Conditions for an energy difference from 2-RDM bounds: two empty orbitals and four lone pairs of thioacetaldehyde with its C2–S bond stretched to 3.20 Å

Thioacetaldehyde (C₂H₄S, SMILES CC=S, with its heavy atoms numbered from the left), with its C2–S bond stretched from 1.61 to 3.20 Å. Its heavy atoms lie in the xy plane. We keep 8 electrons in 6 localized RHF/6-31G* orbitals, and freeze the other 24. Filled in the mean field: 1 = s(S), 2 = sp(C2), 3 = p(S), 4 = pz(S). Empty: 5 = p′(S), 6 = pz(C2).

H = Σ h_pq E_pq + ½ Σ (pq|rs)(E_pq E_rs − δ_qr E_ps), where E_pq = a_p†a_q + b_p†b_q, and a and b annihilate up and down electrons. Our bounds are for this finite model, defined by these rounded integrals, with h_pq = h_qp, (pq|rs) = (qp|rs) = (rs|pq) and all others zero. All energies are in millihartree.
h11 = −3450, h22 = −2234, h33 = −2864, h44 = −2864, h55 = −2866, h66 = −1798, h12 = −25, h13 = 1, h15 = 77, h25 = 176, h46 = 31
(11|11) = 525, (11|22) = 203, (11|33) = 473, (11|44) = 473, (11|55) = 464, (11|66) = 161, (22|22) = 603, (22|33) = 196, (22|44) = 196, (22|55) = 243, (22|66) = 517, (33|33) = 468, (33|44) = 416, (33|55) = 409, (33|66) = 158, (44|44) = 467, (44|55) = 409, (44|66) = 158, (55|55) = 453, (55|66) = 194, (66|66) = 604
(12|12) = 4, (13|13) = 103, (14|14) = 103, (15|15) = 99, (23|23) = 1, (24|24) = 1, (25|25) = 36, (26|26) = 64, (34|34) = 26, (35|35) = 25, (45|45) = 25, (46|46) = 1, (56|56) = 3
(11|12) = −2, (11|15) = 3, (11|25) = −56, (11|46) = −11, (22|12) = 4, (22|13) = −1, (22|15) = −38, (22|25) = 91, (22|46) = 9, (33|12) = −1, (33|15) = −2, (33|25) = −46, (33|46) = −9, (44|12) = −1, (44|15) = −2, (44|25) = −46, (44|46) = −11, (55|12) = 1, (55|15) = −6, (55|25) = −45, (55|46) = −7, (66|12) = 1, (66|15) = −27, (66|25) = 86, (66|46) = 10
(12|15) = −19, (12|25) = −1, (13|35) = −2, (14|16) = −4, (14|26) = 4, (14|45) = −2, (15|25) = −2, (15|46) = −1, (16|26) = −1, (23|35) = −5, (24|26) = 3, (24|45) = −5, (24|56) = 1, (25|46) = 4, (26|45) = −1, (26|56) = 14, (34|36) = −1, (45|56) = −1

Let Δ be the energy of the lowest doublet with 7 electrons less that of the lowest singlet with 8, which is an ionization energy within these orbitals. The difference of two lower bounds only estimates Δ. A rigorous window takes each lower bound against the other state's upper bound, so its width is the sum of the two gaps. Which conditions narrow it? The variational 2-RDM (two-electron reduced density matrix) lower bound, or bootstrap, is a semidefinite program. Its unknowns are the one- and two-body moments (expectation values), and it minimizes ⟨H⟩ under conditions that the true state meets. The moments that it finds, the minimizer, need not be those of any state. They can be taken real, and averaged over spin rotations and the changes of orbitals' signs that leave H unchanged. For an open shell, averaging over rotations makes the program smaller but the bound weaker. We start with the sum rules ⟨N⟩ = 8, ⟨E_pq N⟩ = 8⟨E_pq⟩ and ⟨S²⟩ = 0 for the singlet, or ⟨N⟩ = 7, ⟨E_pq N⟩ = 7⟨E_pq⟩ and ⟨S²⟩ = ¾ for the doublet, and with ⟨O†O⟩ ≥ 0 for every O that removes two electrons (the P condition), adds two (Q) or moves one (G). At each step we try further conditions, going on to larger ones, up to a limit, if none gains much. We shortlist them by their results, and from that list keep for both states the cheapest that narrows the window at least half as much as the best. Where a cost differs between the states we give the larger.

For orbital 1, say, α1 = a1†a1, β1 = b1†b1, α1′ = 1 − α1, n1 = E11, m1 = 2 − n1, S1 is its spin, and z1, s1 and d1 project on zero, single and double occupation. Numbers are computed in floating point unless they are called proved. Proved bounds are rounded outwards. Unproved energies and gains can be off by 1 in their last digit, as we round them so that they add up. Working uses the printed numbers, an expectation value given without working uses the unrounded moments, and a 0 may be a small number rounded.

The upper bounds come from trial states. Their main configurations are given as the number of electrons in each orbital, with their weights rounded down.
With 8 electrons, the lowest singlet eigenvector is at −13445.710, with 212111 56.6%, 222200 26.9%, 222101 12.4%, 222020 1.2%, 220220 0.92%, 202121 0.63%.
With 7 electrons, the lowest doublet eigenvector is at −13116.671, with 221200 63.6%, 211210 30.1%, 211111 1.9%, 201220 1.8%, 221020 0.97%, 201202 0.57%.
They put Δ at 329.039.

Step 1. P, Q and G leave gaps of 9.244 and 47.165. So the difference of the two lower bounds has an error of −37.921, and the window on Δ has width 56.409.

We look at the singlet. We show a few of the moments, rounded, in units of 10⁻⁴. We mostly pick ones that differ a lot from the trial state's, or that a test below depends on.
moment | meaning | trial state | minimizer
m2 | holes in sp(C2) | 5967 | 4932
m4 | holes in pz(S) | 7237 | 4875
z2 | sp(C2) empty | 135 | 553
S3·S6 | spin correlation of p(S) and pz(C2) | 0 | −772
S5·S6 | spin correlation of p′(S) and pz(C2) | −2716 | −1433
E52² | a pair from sp(C2) to p′(S) | −841 | −2982
E62² | a pair from sp(C2) to pz(C2) | −858 | −1574
Against the trial state, the minimizer changes the terms of H that move no electrons by −8.05. Among the others, it saves most on moving a pair from sp(C2) to p′(S) (−7.71), then a pair from sp(C2) to pz(C2) (−4.58).
With K = n5 + n6 electrons excited, ⟨K(K − 1)⟩/⟨K⟩ would be 1 for double excitations alone. It is 0.93 in the trial state and 1.22 in the minimizer, whose excitations come in larger bunches.

To find the numbered tests, we scan thousands of simple inequalities at the minimizer, and pick a few that it breaks, favouring short ones with a large estimated gain.

(1) The spin of pz(C2) can couple to sp(C2) only while that holds one electron, and S2·S6 is −¾ in a singlet and ¼ in a triplet. So S2·S6 ≤ ¼ s2.
⟨¼ s2 − S2·S6⟩ = ¼(3827) − 1082 ≈ −125, which is impossible. The trial state gives 12.

We look at the doublet. The unit is now 10⁻³.
moment | meaning | trial state | minimizer
m4 | holes in pz(S) | 42 | 605
n5 | electrons in p′(S) | 390 | 849
m2n6 | holes in sp(C2) times electrons in pz(C2) | 44 | 290
E52 | an electron from sp(C2) to p′(S) | −490 | −276
E52m2 | an electron from sp(C2) to p′(S), times holes in sp(C2) | 98 | 155
Against the trial state, the minimizer changes the terms of H that move no electrons by −37.20. Among the others, it saves most on moving an electron from sp(C2) to p′(S) (−15.66).

Erdahl's T1 condition is ⟨O†O + OO†⟩ ≥ 0 for any sum O of products of three annihilators. The three-body terms cancel.
(2) This tests the amplitude for moving an electron from sp(C2) to p′(S) with the T1 operators u = a2b2a6 and v = b2a5a6, writing (u,v) for ⟨u†v + vu†⟩.
(u,u) = ⟨α2β2α6 + α2′β2′α6′⟩ = ⟨α6 + α2′β2′ − α2′α6 − β2′α6⟩ = 98 + 35 − 65 − 80 = −12, which is already impossible
(v,v) = ⟨β2α5α6 + β2′α5′α6′⟩ = ⟨β2′ − β2′α5 − β2′α6 + α5α6⟩ = 281 − 74 − 80 + 30 = 157
(u,v) = ⟨a5†a2β2′ − a5†a2α6⟩ = 77 − (−20) = 97
For O = 3u − v, (O,O) = 9(−12) + 157 − 6(97) = −533, which is impossible. The trial state gives 15.3.

(3) X = m2 − n6, or 2 less the electrons in sp(C2) and pz(C2), takes integer values, so X² ≥ X.
⟨X⟩ = ⟨m2 − n6⟩ = 562 − 196 = 366
⟨X²⟩ = ⟨m2 + n6 + 2 z2 + 2 d6 − 2 m2n6⟩ = 562 + 196 + 2(35) + 2(14) − 2(290) = 276
⟨½X(X − 1)⟩ = ½(276) − ½(366) = −45, which is impossible. The trial state gives 20.6. Mixing in 45/65.6 ≈ 69% of the trial state would repair it, so alone it can close at most that much of the gap.

T2 is like T1, but for products of a creator followed by two annihilators. T2′ extends T2 by letting each of its two squares add its own single annihilators, on any of the same orbitals, to O. Braces limit O to some orbitals. Three sets in braces give the orbitals for each of O's three factors. Doublet or quartet limits O to that spin.
A condition's cost is its number of Lagrange multipliers: one for an equation or inequality, and r(r + 1)/2 for each spin block with r rows, which makes 2034 for P, Q and G. Its gain is the rise in the bound when we add it and solve again.
To search for good orbitals for a type of condition, we estimate the gains of many choices for one state, solve with up to three of the most promising, and list the best for that state. Other candidates may just take the orbitals of a numbered test. In all we solve with 18 conditions, and list 11.
condition | cost | singlet's gain | doublet's gain | error | width
(1) alone | 1 | 0.610 | 0.000 | −38.531 | 55.799
(3) alone | 1 | 0.000 | 3.370 | −34.551 | 53.039
T1 on {2}{6}{2,5} | 7 | 1.104 | 18.840 | −20.185 | 36.465
(3) for every choice of orbitals | 15 | 0.000 | 3.380 | −34.541 | 53.029
(1) for every choice of orbitals | 30 | 0.610 | 0.000 | −38.531 | 55.799
T2 on {1,2} | 39 | 0.001 | 0.000 | −37.922 | 56.408
T2′ on {1,2} | 81 | 0.001 | 0.000 | −37.922 | 56.408
(2) for every choice of orbitals | 120 | 0.016 | 16.669 | −21.268 | 39.724
T1 on {2,5}{4,5,6}{4,5,6} | 130 | 3.066 | 2.274 | −38.713 | 51.069
T2 on {2,4,5}†{3}{2,4,5} | 216 | 0.000 | 1.480 | −36.441 | 54.929
doublet T2 on {2,3,5}†{2,3}{3,5} | 231 | 0.055 | 0.198 | −37.778 | 56.156
We keep T1 on {2}{6}{2,5}, and the gaps become 8.140 and 28.325.

Step 2. The doublet has the larger gap.
moment | meaning | trial state | minimizer
m4 | holes in pz(S) | 42 | 585
m2n6 | holes in sp(C2) times electrons in pz(C2) | 44 | 429
S3·S6 | spin correlation of p(S) and pz(C2) | −8 | −197
S4·S6 | spin correlation of pz(S) and pz(C2) | −11 | −196
E52 | an electron from sp(C2) to p′(S) | −490 | −398

The negative eigenvalues of the whole T1 matrix, over spin orbitals, add up to −776 in those units, with most weight on products of the orbitals 246 (17%), 255 (15%), 226 (8%) and 235 (8%). Those of T2 add up to −2865, led by 3†26 (6%), 2†25 (6%), 6†46 (5%) and 6†36 (5%).

(4) The spin of pz(C2) can't pair fully with p(S) and pz(S) at once. They have spin j ≤ 1, and its product with a spin ½ is at least −(j + 1)/2. So S6·(S3 + S4) ≥ −s6.
⟨s6 + S3·S6 + S4·S6⟩ = 282 + (−197) + (−196) = −111, which is impossible. The trial state gives 3.

(5) X = m1 + m2 − n6, or 4 less the electrons in s(S), sp(C2) and pz(C2), takes integer values, so X² ≥ X.
⟨X⟩ = ⟨m1 + m2 − n6⟩ = 3 + 596 − 298 = 301
⟨X²⟩ = ⟨m1 + m2 + n6 + 2 z1 + 2 z2 + 2 d6 + 2 m1m2 − 2 m1n6 − 2 m2n6⟩ = 3 + 596 + 298 + 2(1) + 2(91) + 2(8) + 2(2) − 2(2) − 2(429) = 239
⟨½X(X − 1)⟩ = ½(239) − ½(301) = −31, which is impossible. The trial state gives 25.8. So alone it can close at most 31/56.8 ≈ 55% of the gap.

We can ask that a few orbitals have a positive reduced density matrix, with only the electron numbers and spins that the other orbitals can complete. Its higher moments are new unknowns, shared with any other condition on those orbitals.
We solve with 19 conditions, and list 10. From a long list like this one we also drop some at random, but never the best of all for that state.
condition | cost | singlet's gain | doublet's gain | error | width
(5) alone | 1 | 0.000 | 1.431 | −18.754 | 35.034
(5) for every choice of orbitals | 20 | 0.471 | 1.495 | −19.161 | 34.499
T2 on {2,3} | 39 | 0.000 | 0.021 | −20.164 | 36.444
(4) for every choice of orbitals | 60 | 0.000 | 1.599 | −18.586 | 34.866
T2 on {3}†{2,5}{2,4,6} | 81 | 0.000 | 0.604 | −19.581 | 35.861
density matrix of {3,4,6} | 104 | 0.496 | 1.959 | −18.722 | 34.010
T1 on {2,6}{2,4,5}{2,5,6} | 146 | 2.981 | 2.166 | −21.000 | 31.318
T1 on {2,4,5,6} | 220 | 3.323 | 2.434 | −21.074 | 30.708
density matrices of {2,3,5}, {2,5,6} and {3,4,6} | 312 | 6.792 | 22.836 | −4.141 | 6.837
quartet T2 on {2,3,6}†{2,4,5,6}{3,4,5,6} | 465 | 0.765 | 1.379 | −19.571 | 34.321
We keep the density matrices of {2,3,5}, {2,5,6} and {3,4,6}, and the gaps become 1.348 and 5.489.

Step 3. The doublet has the larger gap. The unit is now 10⁻⁴.
moment | meaning | trial state | minimizer
m4 | holes in pz(S) | 416 | 6788
s3 | p(S) singly occupied | 10000 | 5533
S1·S3 | spin correlation of s(S) and p(S) | 5 | 16
S5·S6 | spin correlation of p′(S) and pz(C2) | −75 | −480
E53² | a pair from p(S) to p′(S) | 0 | −858

(6) W = S1·S2 − S1·S3 vanishes unless s(S) has an unpaired electron. If only orbital 2 has one too, W ≥ −¾, and if only 3 has, W ≥ −¼. If both have, W is 0 in the quartet and ±½√3 in the doublets. So, rounding down, W ≥ −⅞ s1.
⟨⅞ s1 + S1·S2 − S1·S3⟩ = ⅞(17) + (−19) − 16 ≈ −20.1, which is impossible. The trial state gives 1.6.

(7) The spin of pz(C2) can't pair fully with p(S), pz(S) and p′(S) at once. They have spin j ≤ 3/2. So S6·(S3 + S4 + S5) ≥ −(5/4) s6.
⟨(5/4) s6 + S3·S6 + S4·S6 + S5·S6⟩ = (5/4)(842) + (−380) + (−446) + (−480) = −253.5, which is impossible. The trial state gives 9.6.

We solve with 17 conditions, and list 10.
condition | cost | singlet's gain | doublet's gain | error | width
(7) alone | 1 | 0.000 | 0.382 | −3.759 | 6.455
doublet T2 on {1,2,5}†{3}{1,2} | 78 | 0.001 | 0.119 | −4.023 | 6.717
T2′ on {1,3} | 81 | 0.000 | 0.052 | −4.089 | 6.785
density matrix of {1,2,3} | 104 | 0.032 | 0.165 | −4.008 | 6.640
(6) for every choice of orbitals | 120 | 0.003 | 0.120 | −4.024 | 6.714
T1 on {2,5}{1,2,4,6}{1,4,5,6} | 573 | 0.107 | 1.420 | −2.828 | 5.310
T2 on {1,2,3,5}†{1,4}{2,3} | 664 | 0.001 | 0.453 | −3.689 | 6.383
quartet T2 on {1,2,4,5}†{1,4,5,6}{2,4,5,6} | 820 | 0.385 | 0.907 | −3.619 | 5.545
T1 on {1,2,4,5,6} | 875 | 0.274 | 1.533 | −2.882 | 5.030
T2 on {1,2,5}†{2,3}{1,3,4,6} | 1266 | 0.001 | 0.431 | −3.711 | 6.405
We keep T1 on {2,5}{1,2,4,6}{1,4,5,6}, and the gaps become 1.241 and 4.069.

For comparison, P, Q and G would leave 3.835 and 23.341 with all of T1 at a cost of 2695, or 1.596 and 27.088 with all of T2′ at a cost of 30201.

For the member of the multiplet with Sz = S, which S₊ annihilates, instead of the average over rotations, P, Q and G alone would cost 5772 and leave an energy gap of 30.319 for the doublet.

For the conditions that we kept, the Lagrange multipliers write H as a constant plus terms with nonnegative expectation values (a sum-of-squares certificate, too long to print). Rounding them and the trial states, checking in exact arithmetic and rounding the result outwards proves −13446.952 ≤ E(singlet) ≤ −13445.710 and −13120.741 ≤ E(doublet) ≤ −13116.670.
So 324.969 ≤ Δ ≤ 330.282.